Closed-form bounds for a C₂₄H₁₈ hydrocarbon with four hexagons in the Hubbard model

The molecule is C₂₄H₁₈, with the SMILES C(=Cc1cc(-c2ccccc2)cc2ccccc12)c1ccccc1. Its 24 carbons, numbered in that order, have one π orbital each, and the 27 bonds are 1–2–…–11, 12–13–…–18, 19–20–21–22–23–24, 1–19, 3–18, 5–12, 6–11, 13–18 and 19–24. The Hamiltonian is H = −t Σ hᵢⱼ + U Σ nᵢ↑nᵢ↓, where hᵢⱼ = Σσ (c†ᵢσ cⱼσ + h.c.) hops along a bond. Here t = 1 and U = 2, so energies are in units of t.

We bracket E₀, the lowest energy of this finite lattice model with 24 π electrons, from the bond graph and its spectrum. Working figures are rounded, while bounds come from interval arithmetic.

Bounds are rounded outwards (lower ones down, upper ones up), and working figures to the nearest. Gaps and percentages come from the printed bounds, and a percentage after “at least” is rounded down.

The graph is bipartite, with the 12 atoms 1, 3, 5, 7, 9, 11, 13, 15, 17, 20, 22 and 24 on one sublattice and 12 on the other, so by Lieb's theorem the ground state has spin 0. Its adjacency matrix A has no zero eigenvalues, and the eigenvalues are ±x, where y = x² solves y¹² − 27y¹¹ + 315y¹⁰ − … + 144 = 0. So x = 2.4352, 2.1535, 2.1035, 1.7321, 1.5728, 1.2892, 1.1809, 1 (twice), 0.8871, 0.7233 and 0.4088. Dropping the repulsion gives E₀ ≥ −2Σx ≥ −32.973.

Langer and Mattis's bound splits H − 12 by spin, into two copies of Tσ + 0.5Σsᵢ(nᵢσ − ½), where Tσ is one spin's hopping and sᵢ = 2nᵢ,−σ − 1 = ±1 is conserved. With s the diagonal matrix of those signs, each is at least −½tr√(A² + 0.25 − 0.5(As + sA)). Changing sign on one sublattice reverses only the last term, so by concavity it can be dropped:
E₀ ≥ 12 − tr√(A² + 0.25) ≈ 12 − 2(2.4860 + 2.2108 + 2.1621 + 1.8028 + 1.6504 + 1.3828 + 1.2824 + 2×1.1180 + 1.0183 + 0.8793 + 0.6458) = −23.5134, and the certified bound is E₀ ≥ −23.514.

Counting closed walks avoids the eigenvalues. From tr A² = 54, Jensen's inequality gives E₀ ≥ 12 − 24√(9/4 + 0.25) ≥ −25.948. The graph has 27 bonds, 36 two-bond paths, 48 three-bond paths, six three-armed stars and four 6-cycles, so tr A⁴ = 2×27 + 4×36 = 198 and tr A⁶ = 2×27 + 12×36 + 6×48 + 12×6 + 12×4 = 894. The Gauss rule with these moments of y = x² has nodes at the roots of 51y² − 299y + 252, 1.0204 and 4.8423, with weights 16.2787 and 7.7213. It can only overestimate √(y + 0.25), whose fourth derivative is negative, so E₀ ≥ −23.773, which recovers 89% of the 2.434 that Jensen lost.

From above, the free determinant has double occupancy 1/4 on each atom, so E₀ ≤ 12 − 2Σx ≤ −20.972.

The free determinant Φ can also be mixed with Σ(nᵢ↑ − ½)(nᵢ↓ − ½)Φ. Φ's bond orders pᵢⱼ = (sign A)ᵢⱼ are 0.807 (1–2), 0.436 (1–19), 0.452 (2–3), 0.655 (3–4), 0.491 (3–18), 0.579 (4–5), 0.370 (5–6), 0.659 (5–12), 0.618 (6–7), 0.677 (7–8), 0.660 (8–9), 0.559 (12–13), 0.553 (13–14), 0.521 (13–18), 0.722 (14–15), 0.608 (15–16), 0.713 (16–17), 0.577 (17–18), 0.599 (19–20), 0.682 (20–21) and 0.656 (21–22) up to symmetry. Before rounding, they have Σp⁴ = 4.372 over all pairs and Σp³ = 6.568 over bonds. By Wick's theorem the new state has norm² v = (24 + 2×4.372)/16 = 2.047, and lies (32.973 + 2×6.568)/(4v) = 5.631 above Φ. This two-state mixture has about −20.973 + 2.8155 − √(2.8155² + 4v), and gives E₀ ≤ −22.171.

With the two-state mixture, −23.514 ≤ E₀ ≤ −22.171, a gap of 6.1% of that state's binding energy from separate atoms. A matrix-product state of bond dimension 200 reaches −22.550, so at least 28% of that gap is on the upper side. The ground state is also a trial state at any other U′, with energy E₀ + (U′ − 2)D, where D = Σ⟨nᵢ↑nᵢ↓⟩. Langer and Mattis's bound is −30.146 at U′ = 0.5 and −17.717 at U′ = 4, so (−17.717 + 22.550)/2 ≤ D ≤ (−22.550 + 30.146)/1.5. The mean double occupancy D/24 therefore lies between 0.100 and 0.211.